Barta bounds for the 1sσ level of FN¹⁵⁺ at R = 0.5

An electron in ℝ³ has H = −½Δ − 9/r_A − 7/r_B in atomic units, with A and B fixed 0.5 apart. With ξ = (r_A+r_B)/0.5 and η = (r_B−r_A)/0.5, 1sσ is f(ξ)g(η), where f has no node and g has no node. We enclose its energy E without any integral.

Bounds are rounded outwards (lower ones down, upper ones up). Gaps come from the printed bounds.

The atomic ψ = exp(−9r_A) has Hψ/ψ = −81/2 − 7/r_B, which has no floor. With both cusps, exp(−9r_A − 7r_B) has Hψ/ψ = −65 − 63cos θ, where AB subtends θ at the electron, so −128 ≤ E ≤ −2.

For E = −8p², 2r_Ar_B(H−E) acts on fg as the sum of
X = −(ξ²−1)∂² − 2ξ∂ + p²(ξ²−1) − 8ξ and Y = −(1−η²)∂² + 2η∂ + p²(1−η²) − η.
X's lowest eigenvalue α and Y's lowest β grow with p and cancel at 1sσ, so α + β ≥ 0 at some p proves E ≥ −8p². By Barta's inequality they lie within the ranges of Xf/f and Yg/g for positive trial functions.

From below, take p = 2.65, t = (ξ−1)/(ξ+1) in [0,1), and f = (ξ+1)^(0.51) e^(−2.65ξ)h(t). Then Xf/f has the term (5.3×1.51 − 8)ξ ≥ 0.003, and the rest is −3.213 − 0.260t − [t(1−t)²h″ + (1 − 11.58t − 0.02t²)h′]/h. Put h = exp(∫v dt) with v = 0.02. That makes the rest
−3.233 − 0.029t + 0.001t² − 0.0004t³,
which runs from −3.233 at t = 0 to −3.261 at 1. Adding the ξ term's 0.003, α ≥ −3.26.
Put g = exp(∫v dη) with v = 1.14 + 1.8η − 0.79η². Then Yg/g = 7.023 − η − 7.023η² − (1−η²)(3.100 + 2.524η + 1.439η² − 2.844η³ + 0.624η⁴) + 2η(1.14 + 1.8η − 0.79η²)
= 3.923 − 1.244η − 1.762η² + 3.788η³ + 0.815η⁴ − 2.844η⁵ + 0.624η⁶,
whose turning and end values are 3.900 at η = −1, 3.280 at −0.81, 4.074 at −0.22, 3.272 at 0.63, 3.325 at 0.91 and 3.300 at 1. So β ≥ 3.27, α + β ≥ 0.01, and E ≥ −8(2.65)² ≥ −56.2. Here and below, coefficients are shown rounded, but each step and value uses the exact ones.

From above, take p = 2.61, and f = (ξ+1)^(0.53) e^(−2.61ξ)h(t). Then Xf/f has the term (5.22×1.53 − 8)ξ ≤ −0.0134, and the rest is −3.2966 − 0.2809t − [t(1−t)²h″ + (1 − 11.38t − 0.06t²)h′]/h. Put h = exp(∫v dt) with v = 0.02. That makes the rest
−3.3166 − 0.0537t + 0.002t² − 0.0004t³,
which runs from −3.3166 at t = 0 to −3.3687 at 1. Adding the ξ term's −0.0134, α ≤ −3.330.
Put g = exp(∫v dη) with v = 1.68 + 0.71η − 0.25η². Then Yg/g = 6.8121 − η − 6.8121η² − (1−η²)(3.5324 + 1.8856η − 0.3359η² − 0.355η³ + 0.0625η⁴) + 2η(1.68 + 0.71η − 0.25η²)
= 3.2797 + 0.4744η − 1.5238η² + 1.7406η³ − 0.3984η⁴ − 0.355η⁵ + 0.0625η⁶,
whose turning and end values are −0.4400 at η = −1, 3.3284 at 0.26 and 3.2800 at 1. So β ≤ 3.329, α + β ≤ −0.001, and E ≤ −8(2.61)² ≤ −54.49.

At p = 2.65, α's floor −3.26 becomes −3.48 without the coefficient 0.02. At p = 2.65, β's floor 3.27 becomes 1.02 without the coefficient 1.14, −0.30 without the coefficient 1.8 and 2.25 without the coefficient −0.79. Without (ξ+1)^(0.51), Xf/f would fall like −2.7ξ and give no bound.

Tuning p and the polynomials in the two exponents, of the listed degrees in t and η, gives these bounds on E. It starts from a fit to the finite-difference results below. The slack is how far the floors lie under α and β at the true p.
degrees | lower | upper | gap/(−E) | slack under α, β | time
0, 0 | −159 | −36 | 223% | 0.3, 4 | 6 ms
0, 1 | −129 | −53 | 138% | 0.3, 3 | 0.1 s
1, 2 | −59.5 | −54.4 | 9.3% | 1×10⁻⁵, 0.5 | 0.2 s
1, 3 | −55.72 | −54.73 | 1.8% | 1×10⁻⁵, 0.07 | 0.2 s
2, 4 | −55.69 | −54.90 | 1.4% | 2×10⁻⁶, 0.07 | 0.2 s
3, 6 | −55.101 | −55.003 | 0.18% | <10⁻⁶, 0.005 | 0.2 s
4, 8 | −55.069 | −55.033 | 0.065% | <10⁻⁶, 0.002 | 0.3 s

Finite differences, uncertified, give E ≈ −55.0519 and α = −β ≈ −3.302. At degree 3, the best Yg/g touches its floor at −0.81 (weight 0.08), 0.63 (weight 0.58) and 1.00 (weight 0.34), the weights being the Lagrange multipliers of the search for the highest floor. As a distribution these have ⟨η⟩ = 0.64 and ⟨η²⟩ = 0.62, against the true 0.70 and 0.62.